The mixture A₃B₂ in a three-dimensional trap, with Gaussian forces

Three bosons A of mass 1 and two bosons B of mass 4 move in ℝ³, each with p²/2m + ½mx² (ħ = ω = 1). A pair at distance r has V = 0 for AA, V = −4 exp(−r²) for AB and V = −2 exp(−r²) for BB. E is the ground-state energy.

Bounds, including those on the pairs' levels, are rounded outwards (lower ones down, upper ones up). The gap and percentages come from the printed numbers.

The total mass is 3 + 8 = 11. Post's identity makes H − 3/2 a sum of pair terms ½wp² + ½kr² + V, with k = mm′/11 and w = (m + m′)²/(11mm′). Bazley's projection certifies their levels.
pair | number | k | w | √(wk) | first order | level ≥
AA | 3 | 1/11 | 4/11 | 0.1818 | 0.2727 + 0 | 0.2727
AB | 6 | 4/11 | 25/44 | 0.4545 | 0.6818 − 1.1852 | −1.2577
BB | 1 | 16/11 | 4/11 | 0.72727 | 1.0909 − 1.0887 | −0.1208
So E ≥ 1.5 + 3 × 0.2727 − 6 × 1.2577 − 0.1208 = −5.3489.

The internal kinetic energy of A₃ and B₂ can be reshared, since any normalized mix of pᵢ − P/N, pⱼ − P′/N′ and two species' relative momentum is conjugate to r, with P and P′ their total momenta. A share s from N bosons of total mass M gives like pairs w = 4s/M, and n unlike pairs √w = Σ√(s(N − 1)²/Mn) + √((M + M′)²/11MM′n). A gives 0.039 (was 3/11) to AA and 0.961 (was 8/11) to AB; B gives 0.571 (was 3/11) to AB and 0.429 (was 8/11) to BB (0.26 s to optimize).
pair | w, rounded down | √(wk) | first order | level ≥
AA | 0.039 × 4/3 ≥ 0.052000 | 0.06876 | 0.1031 + 0 | 0.1031
AB | [√(0.961 × 2/9) + √(0.571 × 1/48) + √(11/144)]² ≥ 0.71838 | 0.5111 | 0.7667 − 1.0721 | −0.9919
BB | 0.429 × 1/2 ≥ 0.21450 | 0.5586 | 0.8379 − 1.2283 | −0.5181
Now E ≥ 1.5 + 3 × 0.1031 − 6 × 0.9919 − 0.5181 = −4.6602.

From above take exp(−½Σar²), with a = 0.147 for AA, 1.13 for AB and 2.57 for BB. A pair has ⟨r²⟩ = (3/2)R and ⟨exp(−r²)⟩ = (1 + R)^(−3/2), where R is its resistance in a network of conductances a. Modes within A have stiffness 3 × 0.147 + 2 × 1.13 = 2.701 and within B have stiffness 3 × 1.13 + 2 × 2.57 = 8.53. Energies are rounded up.
pair | R | (3/4)a(1/m + 1/m′) | (3/4)kR | ⟨V⟩ | all such pairs
AA | 2/2.701 ≈ 0.7405 | 0.2205 | 0.0505 | 0 | 0.8130
AB | (2/3)/2.701 + (1/2)/8.53 + 1/6.780 ≈ 0.45293 | 1.0594 | 0.1236 | −2.2839 | −6.6054
BB | 2/8.53 ≈ 0.23447 | 0.9638 | 0.2558 | −1.4581 | −0.2385
With the centre of mass, E ≤ −4.5309.

So −4.6602 ≤ E ≤ −4.5309. The gap 0.1293 is 0.85% of the trial state's Σ|⟨V⟩| = 15.2, and resharing closed 84% of Post's. Gaussians of the unrounded widths overshoot the reshared levels by totals of 0.0002 for AA, 0.1269 for AB and 0.0019 for BB, leaving 0.0003 for the trial state's extra kinetic energy and rounding. Without the trap this state has internal energy −7.179 or less, so some of the atoms bind by themselves.

Changing only AB gives:
V for AB | A's share to AB | Post | reshared | upper
4 exp(−r²) | 0.59 | 9.831 | 9.922 | 11.264
−2 exp(−r²) | 0.91 | 1.431 | 1.625 | 1.721
−8 exp(−r²) | 0.984 | −21.596 | −19.832 | −19.713